Building Bazley's bound for ¹A₁, ³A₁ and ³B₂ in BHe₂⁷⁺ (isosceles triangle with apex angle 45°, R = 0.8 bohr)

Two electrons move in the continuum around fixed nuclei: He(1) and He(2) are each a distance R from B, at an angle of 45°, where R = 0.8. In atomic units Ĥ = h₁ + h₂ + 1/r₁₂, with h = −∇²/2 − 2/r_He(1) − 5/r_B − 2/r_He(2). Energies omit the nuclear repulsion, 4/0.6123 + 2·10/0.8 ≈ 31.533. The point group is C2v, with He(1) at (0, 0.31, −0.41), B at (0, 0, 0.33) and He(2) at (0, −0.31, −0.41). In each of the sectors ¹A₁ (totally symmetric), ³A₁ and ³B₂ (transforming like y), the levels are E₀ ≤ E₁ ≤ …, with each multiplet counted once. Which configurations carry the lower bound on E₀?

Bounds are rounded outwards (lower ones down, upper ones up). Gaps and percentages come from the printed numbers.

The states of h below −1.86 are counted by the eigenvalues above 1 of its Birman–Schwinger kernel. Expanding that in 1950 Sturmians, with a bound on the rest, shows that eigenvalue number 31 is at most 0.97, so there are only 30: 13×a₁ + 7×b₂ + 7×b₁ + 3×a₂. Gaussian orbitals |i⟩ approximate those, and 4×a₁ + 2×b₂ + 2×b₁ + a₂ more, marked °, allow for correlation. Bounds on their residuals prove h ≥ Σ eᵢ|i⟩⟨i| − 1.86(1 − P), where P projects on all 39. These are the main ones used below, with their radius about the centre of charge, their mean inverse distance from each kind of centre (which shows where they sit) and their e:

orbital | √⟨r²⟩ | ⟨1/r_He(1)⟩ | ⟨1/r_B⟩ | e
1a₁ | 0.451 | 1.35 | 4.87 | −17.666
2a₁ | 0.656 | 2.33 | 1.71 | −10.772
1b₂ | 0.800 | 1.63 | 1.41 | −8.028
3a₁ | 1.2 | 0.85 | 1.41 | −6.145
4a₁ | 1.2 | 1.18 | 1.16 | −4.997
2b₂ | 1.1 | 1.19 | 1.15 | −4.957
5a₁ | 1.5 | 0.92 | 0.87 | −4.447
3b₂ | 1.8 | 0.76 | 0.74 | −3.809
7a₁ | 2.2 | 0.52 | 0.71 | −3.171
8a₁ | 2.3 | 0.64 | 0.64 | −2.742
7b₂ | 3.1 | 0.45 | 0.45 | −2.228
13a₁ | 3.7 | 0.34 | 0.43 | −1.935
14a₁° | 1.3 | 1.51 | 2.53 | −1.183
16a₁° | 1.4 | 1.54 | 2.04 | −0.527
9b₂° | 1.5 | 1.58 | 1.74 | −0.329
17a₁° | 1.5 | 0.98 | 3.73 | 0.353

Without repulsion a configuration has its bare energy, the sum of its e. A state with an electron outside P is only known to lie above −17.666 − 1.86 = −19.526, a ceiling on every bound from these orbitals. Bazley's projection restores part of the repulsion: by Cauchy–Schwarz, 1/r₁₂ is at least the operator that is (Q r₁₂ Q)⁻¹ on a set Q of configurations and 0 elsewhere, so that replacement lowers every level. A bound is set either by an eigenvalue of the matrix inside Q or by something left outside. Q starts from the lowest configuration. Each later step adds the lowest one outside if that holds the bound down, and otherwise the one that gains most at that step. The first few give a certificate: with their bare energies D on a diagonal and a rounded matrix M ≥ Q r₁₂ Q, completing squares in D + M⁻¹ − x leaves as many negative ones as there are eigenvalues below x. That is done with the exact M⁻¹ and shown rounded, without terms under 0.0005, and rounding M and x can leave it a little below the table's row for the same configurations. The conclusions use each table's last row, and not these short certificates.

¹A₁ has 17·18/2 (a₁⊗a₁) + 9·10/2 (b₂⊗b₂) + 9·10/2 (b₁⊗b₁) + 4·5/2 (a₂⊗a₂) = 253 configurations. From above, 256 correlated Gaussians give −32.4477, which leaves 2.8843 to recover from bare (1a₁)².

added to Q | its bare energy | bound set by | E₀ ≥ | recovered
(1a₁)² | −17.666 − 17.666 = −35.332 | Q's matrix | −33.120 | 76.7%
1a₁ 2a₁ | −17.666 − 10.772 = −28.438 | Q's matrix | −33.055 | 78.9%
1a₁ 3a₁ | −17.666 − 6.145 = −23.811 | Q's matrix | −33.009 | 80.5%
1a₁ 17a₁° | −17.666 + 0.353 = −17.313 | Q's matrix | −32.972 | 81.8%
1a₁ 7a₁ | −17.666 − 3.171 = −20.837 | Q's matrix | −32.948 | 82.7%
1a₁ 13a₁ | −17.666 − 1.935 = −19.601 | Q's matrix | −32.918 | 83.7%
1a₁ 5a₁ | −17.666 − 4.447 = −22.113 | Q's matrix | −32.908 | 84.0%
all 253 |  | Q's matrix | −32.708 | 91.0%

For the first three, with x = −33.014:

rows of M | rows of M⁻¹, to four decimals | diagonal of D + M⁻¹ − x
0.453  −0.114  −0.109 | 2.3415  0.3189  0.2235 | 0.0235
−0.114  0.783  0.077 | 0.3189  1.3300  −0.0656 | 5.9060
−0.109  0.077  1.032 | 0.2235  −0.0656  0.9975 | 10.2005

The quadratic form is about 10.200(v₃ + 0.022v₁ − 0.006v₂)² + 5.906(v₂ + 0.054v₁)² + 0.0013v₁². Outside Q nothing is below 1a₁ 4a₁ at −22.663, so E₀ ≥ −33.014, against the table's −33.009.

³A₁ has 17·16/2 (a₁⊗a₁) + 9·8/2 (b₂⊗b₂) + 9·8/2 (b₁⊗b₁) + 4·3/2 (a₂⊗a₂) = 214 configurations. From above, 256 correlated Gaussians give −27.1518, which leaves 1.2862 to recover from bare 1a₁ 2a₁.

added to Q | its bare energy | bound set by | E₀ ≥ | recovered
1a₁ 2a₁ | −17.666 − 10.772 = −28.438 | Q's matrix | −27.304 | 88.2%
1a₁ 4a₁ | −17.666 − 4.997 = −22.663 | Q's matrix | −27.286 | 89.6%
2a₁ 3a₁ | −10.772 − 6.145 = −16.917 | Q's matrix | −27.275 | 90.4%
1a₁ 5a₁ | −17.666 − 4.447 = −22.113 | Q's matrix | −27.269 | 90.9%
1a₁ 16a₁° | −17.666 − 0.527 = −18.193 | Q's matrix | −27.261 | 91.5%
1a₁ 8a₁ | −17.666 − 2.742 = −20.408 | Q's matrix | −27.256 | 91.9%
1a₁ 14a₁° | −17.666 − 1.183 = −18.849 | Q's matrix | −27.248 | 92.5%
all 214 |  | Q's matrix | −27.187 | 97.3%

For the first three, with x = −27.277:

rows of M | rows of M⁻¹, to four decimals | diagonal of D + M⁻¹ − x
0.883  −0.144  −0.112 | 1.1660  0.1329  0.0935 | 0.0050
−0.144  1.254  0.013 | 0.1329  0.8127  0.0031 | 5.4267
−0.112  0.013  1.379 | 0.0935  0.0031  0.7327 | 11.0927

The quadratic form is about 11.093(v₃ + 0.008v₁)² + 5.427(v₂ + 0.024v₁)² + 0.0010v₁². Outside Q nothing is below 1a₁ 3a₁ at −23.811, so E₀ ≥ −27.277, against the table's −27.275.

³B₂ has 17·9 (a₁⊗b₂) + 9·4 (b₁⊗a₂) = 189 configurations. From above, 256 correlated Gaussians give −24.4367, which leaves 1.2573 to recover from bare 1a₁ 1b₂.

added to Q | its bare energy | bound set by | E₀ ≥ | recovered
1a₁ 1b₂ | −17.666 − 8.028 = −25.694 | Q's matrix | −24.595 | 87.4%
1a₁ 3b₂ | −17.666 − 3.809 = −21.475 | Q's matrix | −24.571 | 89.3%
1a₁ 9b₂° | −17.666 − 0.329 = −17.995 | Q's matrix | −24.559 | 90.3%
1a₁ 7b₂ | −17.666 − 2.228 = −19.894 | Q's matrix | −24.544 | 91.5%
1b₂ 3a₁ | −8.028 − 6.145 = −14.173 | Q's matrix | −24.533 | 92.3%
1a₁ 2b₂ | −17.666 − 4.957 = −22.623 | Q's matrix | −24.527 | 92.8%
2a₁ 2b₂ | −10.772 − 4.957 = −15.729 | Q's matrix | −24.521 | 93.3%
all 189 |  | Q's matrix | −24.472 | 97.2%

For the first three, with x = −24.561:

rows of M | rows of M⁻¹, to four decimals | diagonal of D + M⁻¹ − x
0.911  −0.203  −0.088 | 1.1416  0.1483  0.1128 | 0.0086
−0.203  1.744  −0.239 | 0.1483  0.6087  0.1316 | 3.6947
−0.088  −0.239  1.205 | 0.1128  0.1316  0.8642 | 7.4302

The quadratic form is about 7.430(v₃ + 0.015v₁ + 0.018v₂)² + 3.692(v₂ + 0.040v₁)² + 0.0011v₁². Outside Q nothing is below 1a₁ 2b₂ at −22.623, so E₀ ≥ −24.561, against the table's −24.559.

Taking out of the full Q every configuration with an orbital of one symmetry lowers the bounds by:

orbitals | ¹A₁ | ³A₁ | ³B₂
a₁ | 2.624 (to bare (1a₁)²) | 1.251 (to bare 1a₁ 2a₁) | 1.222 (to bare 1a₁ 1b₂)
b₂ | 0.034 | 0.006 | 1.222 (to bare 1a₁ 1b₂)
b₁ | 0.034 | 0.005 | 0.005
a₂ | 0.001 | under 0.001 | 0.005

The full bounds took 17 s. In the vector that attains each (uncertified), the slack comes from the projected repulsion and from replacing h by e. Those two parts reach from the unrounded bound up to that vector's own true energy, and so need not add up to the gap to the Gaussians' upper bound. That gap is also given relative to the ionization energy (the ion's ground energy, from a separate trial function, less this level's upper bound: −17.656 + 32.447 = 14.791 for ¹A₁, −17.656 + 27.151 = 9.495 for ³A₁, −17.656 + 24.436 = 6.780 for ³B₂).

sector | leading weights | true − projected repulsion | ⟨h₁ + h₂⟩ − bare | gap
¹A₁ | (1a₁)² 0.990, 1a₁ 2a₁ 0.0058, 1a₁ 3a₁ 0.0015 | 2.7832 − 2.5298 = 0.2534 | 0.0278 | 0.2603 (1.8%)
³A₁ | 1a₁ 2a₁ 0.997, 1a₁ 4a₁ 0.0010, 1a₁ 5a₁ 0.00033 | 1.2471 − 1.2315 = 0.0156 | 0.0216 | 0.0352 (0.37%)
³B₂ | 1a₁ 1b₂ 0.993, 1a₁ 3b₂ 0.0029, 1a₁ 2b₂ 0.0018 | 1.2115 − 1.1916 = 0.0199 | 0.0184 | 0.0353 (0.52%)